Consistent marginals for the spin-½ Ising J₁–J₂ chain with a field along z

Each site n ∈ ℤ has a spin Sₙ of length ½ (ħ = 1), and

H = Σₙ [−SˣₙSˣₙ₊₁ − 0.5 (SˣₙSˣₙ₊₂ + Sᶻₙ)].

Bound the ground-state energy per site, e, by requiring a cluster's density matrix to look translation invariant.

Gaps and percentages come from the printed, rounded numbers.

On S₁…S₄, sharing each term equally among its copies gives

K = −(1/3) (Sˣ₁Sˣ₂ + Sˣ₂Sˣ₃ + Sˣ₃Sˣ₄) − (1/4) (Sˣ₁Sˣ₃ + Sˣ₂Sˣ₄) − (1/8) (Sᶻ₁ + Sᶻ₂ + Sᶻ₃ + Sᶻ₄),

whose translates add up to H. The sectors of K begin at −0.42374 for even parity of the number of steps down from all spins up and −0.414 for odd. So e ≥ −0.42374 (bounds are verified and rounded outwards). Averaged over translations, the true state has the same reduced density matrix (marginal) on S₁S₂S₃ and S₂S₃S₄, and minimizing ⟨K⟩ under that condition raises the bound to −0.42154. To see what matters, each row below requires one more operator to have the same mean on all its copies in the cluster. Each was picked for its gain and simplicity, from up to 13 tried at that step.

operator | copies' means in the previous optimal density matrix | e ≥ | part of the full gain so far
Sᶻₙ | 0.238, 0.181, 0.181, 0.238 | −0.42170 | 93%
SˣₙSˣₙ₊₁ | 0.214, 0.212, 0.214 | −0.42154 | 100%

The multipliers of these conditions add terms that cancel between translates. Rounded, they give the certificate

K′ = −0.24 Sˣ₁Sˣ₂ − 0.52 Sˣ₂Sˣ₃ − 0.24 Sˣ₃Sˣ₄ − 0.25 Sˣ₁Sˣ₃ − 0.25 Sˣ₂Sˣ₄ − 0.08 Sᶻ₁ − 0.17 Sᶻ₂ − 0.17 Sᶻ₃ − 0.08 Sᶻ₄.

The sectors of K′ begin at −0.42166 for even parity and −0.413 for odd. So e ≥ −0.42166. The last row's −0.42154 uses the multipliers before rounding, in a separate certificate.

On S₁…S₅, equal shares give −0.42218, and equal marginals on S₁…S₄ and S₂…S₅ give −0.41890.

operator | copies' means in the previous optimal density matrix | e ≥ | part of the full gain so far
Sᶻₙ | 0.24, 0.18, 0.15, 0.18, 0.24 | −0.41921 | 91%
SˣₙSˣₙ₊₁ | 0.218, 0.216, 0.216, 0.218 | −0.41893 | 99%

Rounded, the multipliers of these conditions give

K″ = −0.12 Sˣ₁Sˣ₂ − 0.38 Sˣ₂Sˣ₃ − 0.38 Sˣ₃Sˣ₄ − 0.12 Sˣ₄Sˣ₅ − 0.16 Sˣ₁Sˣ₃ − 0.18 Sˣ₂Sˣ₄ − 0.16 Sˣ₃Sˣ₅ − 0.04 Sᶻ₁ − 0.12 Sᶻ₂ − 0.18 Sᶻ₃ − 0.12 Sᶻ₄ − 0.04 Sᶻ₅.

The sectors of K″ begin at −0.41900 for even parity and −0.416 for odd. So e ≥ −0.41900. The last row's −0.41893 uses the multipliers before rounding, and the full −0.41890 uses all the conditions, in separate certificates.

Matrix-product states of bond dimension χ give e ≤ −0.41717 (χ = 2) and −0.41719 (χ = 4 to 32). The best product state found has −0.416667, so the correlation energy is about 0.000523. The table's three lower bounds impose no condition, equal means for the terms of H, and equal marginals. The gap from the third to −0.41719 is given relative to the correlation energy.

cluster | states | no condition | terms of H | marginals | gap | time
S₁S₂S₃ | 8 | −0.429 | −0.429 | −0.429 | 23× | 0.3 s
S₁…S₄ | 16 | −0.42374 | −0.42154 | −0.42154 | 832% | 0.02 s
S₁…S₅ | 32 | −0.42218 | −0.41892 | −0.41890 | 327% | 0.03 s
S₁…S₆ | 64 | −0.4215 | −0.41796 | −0.41793 | 141% | 0.06 s
S₁…S₇ | 128 | −0.4210 | −0.41756 | −0.41753 | 65% | 0.5 s

Hence −0.41753 ≤ e ≤ −0.41719. The lower bound comes from the marginals on S₁…S₇, by a separate certificate that is not printed. On S₁…S₇, operators outside H close 8% of the gap left at −0.41756.

uncertified mean | optimum on 4 spins | on 7 | trial state
SˣₙSˣₙ₊₁ | 0.214 | 0.220 | 0.221
SˣₙSˣₙ₊₂ | 0.214 | 0.219 | 0.221
Sᶻₙ | 0.201 | 0.175 | 0.171

The optimum has entropy under 0.01 bits on S₁…S₄ but 0.88 on S₁S₂S₃, a drop that no translation-invariant state can have. On S₁…S₇ the drop is 0.91 bits.

With coefficient g on O = Sᶻₙ, equal marginals within S₁…S₆ and freshly optimized trial states with χ ≤ 16 give:

g | e ≥ | e ≤ | product state | gap | ⟨O⟩ at the optimum | in the trial state
−0.25 | −0.385461 | −0.385446 | −0.385417 | too little correlation energy | 0.084 | 0.084
−0.5 | −0.41793 | −0.41719 | −0.416667 | 141% | 0.179 | 0.171
−0.75 | −0.4773 | −0.4719 | −0.4688 | 174% | 0.298 | 0.271
−1 | −0.5650 | −0.5576 | −0.5417 | 47% | 0.396 | 0.410
−1.5 | −0.7852 | −0.7828 | −0.7500 | 7.3% | 0.467 | 0.472